Local-energy lower bounds in the singlet M = 0⁻ sector of charges −1, −1, +5/4 with masses 1, 1, 3 in a plane

Particles 1, 2 and 3 have charges −1, −1, +5/4 and masses 1, 1, 3, and move in a continuous plane, with 1/r potentials. The first two are identical, with spin ½. With ħ = 1,
H = p₁²/2 + p₂²/2 + p₃²/6 − 1.25/r₁ − 1.25/r₂ + 1/r₁₂,
where r₁ and r₂ are measured from particle 3 and p₃ = −p₁ − p₂.
The singlet M = 0⁻ sector has angular momentum 0, odd parity under reflection and symmetry in the positions of 1 and 2. It has no s orbitals, so its continuum starts at E∞ = −0.26041666…, the 2p energy of the pair (1, 3), whose reduced mass is 0.75. Bound the bottom E₁ of its spectrum from below without knowing any higher level, with gaps relative to the binding energy B = E∞ − E₁.

Bounds and the final range are rounded outwards (lower ends down, upper ends up). Gaps come from the printed numbers.

Barta's inequality. Every function of the sector is A times a function of r₁, r₂, r₁₂, with A = x₁y₂ − y₁x₂. Exchange symmetry forces a node on r₁ = r₂. Take φ = N exp(−S) with N = A(r₂² − r₁²), which needn't be normalizable. Writing ψ = φf gives ⟨H⟩ = ∫ |φ|² Σᵢ|∇ᵢf|²/(2mᵢ) + ⟨Hφ/φ⟩, so E₁ is at least the infimum of the local energy Hφ/φ = V + Σᵢ(ΔᵢS − |∇ᵢS|² + 2∇ᵢS·∇ᵢN/N)/(2mᵢ), as the kinetic energy annihilates N. The poles of the potential V cancel if S's slope in each distance is exactly that pair's reduced mass times its attraction, divided by ½ (in a plane) plus the order of N's zero where that pair meets, here 0.75 × 1.25/1.5 and −0.5 × 1/2.5. That gives S₀ = 0.625r₁ + 0.625r₂ − 0.2r₁₂ and, with θᵢ the angle at particle i,
Hφ/φ = −673/1200 + 0.125 cos θ₁ + 0.125 cos θ₂ − (25/192) cos θ₃ + (5/3 + (5/12) cos θ₃)/(r₁ + r₂),
whose last term is positive and vanishes far out. The rest is least on a straight line, since a stationary triangle would need all three cosines' coefficients to share a strict sign. With particle 1, 2 or 3 in the middle it is −3317/4800, −3317/4800 or −0.180625, so E₁ ≥ −3317/4800. Dropping the repulsion and p₃² gives −17/36, which is better. From above, 142 Hylleraas terms give E₁ ≤ −0.268408, which sets the scale B ≈ 0.007991.

Cubic corrections. Take S = S₀ + P/(ℓ² + r₁² + r₂²) with ℓ = 10, where the cubic P leaves those slopes unchanged wherever two particles meet. Hφ/φ is concave in P, so the best P solves a convex problem. Its terms were dropped one at a time, always the one least missed on a sample of triangles. The table admits them in the reverse order, and gives the best bound so far:
term added | E₁ ≥ | gap/B
(r₁ + r₂)(r₁r₂ − r₁₂²) | −0.523 | 32
(r₁³ + r₂³) | −0.369 | 13
r₁₂³ | −0.3673 | 12
[r₁r₂(r₁ + r₂ − r₁₂) + r₁₂(r₁² + r₂²)/2] | −0.3495 | 10
r₁₂² | −0.334 | 8.2
(r₁² + r₂²) | −0.3317 | 7.9
With all the terms, ℓ = 2 gives −0.3533, ℓ = 5 gives −0.3426, ℓ = 30 gives −0.3581 and ℓ = 60 gives −0.396.

Certificates. Clearing denominators turns Hφ/φ − E into a polynomial of degree 12, and its Bernstein coefficients are checked to be nonnegative on boxes of size and shape that cover all triangles, however large. With P's coefficients rounded, which can cost a little,
P = −0.17(r₁ + r₂)(r₁r₂ − r₁₂²) proves E₁ ≥ −0.527;
P = −0.24(r₁³ + r₂³) − 0.12(r₁ + r₂)(r₁r₂ − r₁₂²) proves E₁ ≥ −0.373;
P = 0.465r₁₂² − 0.442(r₁³ + r₂³) − 0.107r₁₂³ − 0.212(r₁ + r₂)(r₁r₂ − r₁₂²) + 0.139[r₁r₂(r₁ + r₂ − r₁₂) + r₁₂(r₁² + r₂²)/2] proves E₁ ≥ −0.3348. On a few triangles, the local energy of S₀ compares as follows with that for the last P, whose three parts use the unrounded slopes:
r₁, r₂, r₁₂ | Hφ/φ for S₀ | S's three slopes | V | terms linear in S | quadratic term | Hφ/φ
3, 6, 3 | −0.460 | 0.539, 0.351, −0.117 | −0.292 | 0.343 | −0.375 | −0.324
3, 6, 9 | −0.042 | 0.599, 0.417, −0.0804 | −0.5139 | 0.4585 | −0.1965 | −0.2519
3, 15, 18 | −0.111 | 0.670, 0.172, −0.0200 | −0.444 | 0.440 | −0.264 | −0.268
6, 9, 12 | −0.229 | 0.492, 0.295, −0.00700 | −0.264 | 0.147 | −0.203 | −0.320
6, 30, 30 | −0.391 | 0.655, 0.112, 0.0287 | −0.21667 | 0.22682 | −0.30255 | −0.29240
12, 15, 3 | −0.614 | 0.407, 0.266, −0.126 | 0.146 | −0.111 | −0.227 | −0.192

What holds the cubic bound down at ℓ = 10. The dual optimum (uncertified) is a distribution over the triangles where Hφ/φ is least, here with r₁ ≤ r₂. Each row merges nearby triangles and shows the heaviest:
weight | r₁, r₂, r₁₂
37% | infinitely large, as ≈ 0 : 1.00 : 1.00 (flat)
34% | 19.2, 63.2, 79.2
15% | 1.54, 7.71, 6.17 (flat)
14% | 8.1, 8.2, 14.9
< 1% | all others

Higher degrees. Take S = S₀ + P/(ℓ² + r₁² + r₂²)ⁿ, with P of degree 2n + 1 and ℓ from a coarse scan:
n | coefficients | ℓ | E₁ ≥ | gap/B | seconds
1 | 6 | 10 | −0.3317 | 7.9 | 0.5
2 | 23 | 20 | −0.27301 | 0.58 | 2
3 | 55 | 20 | −0.268897 | 0.061 | 20
4 | 106 | 10 | −0.268551 | 0.018 | 80
So −0.268551 ≤ E₁ ≤ −0.268408. The binding energy lies between 0.007991 and 0.008135.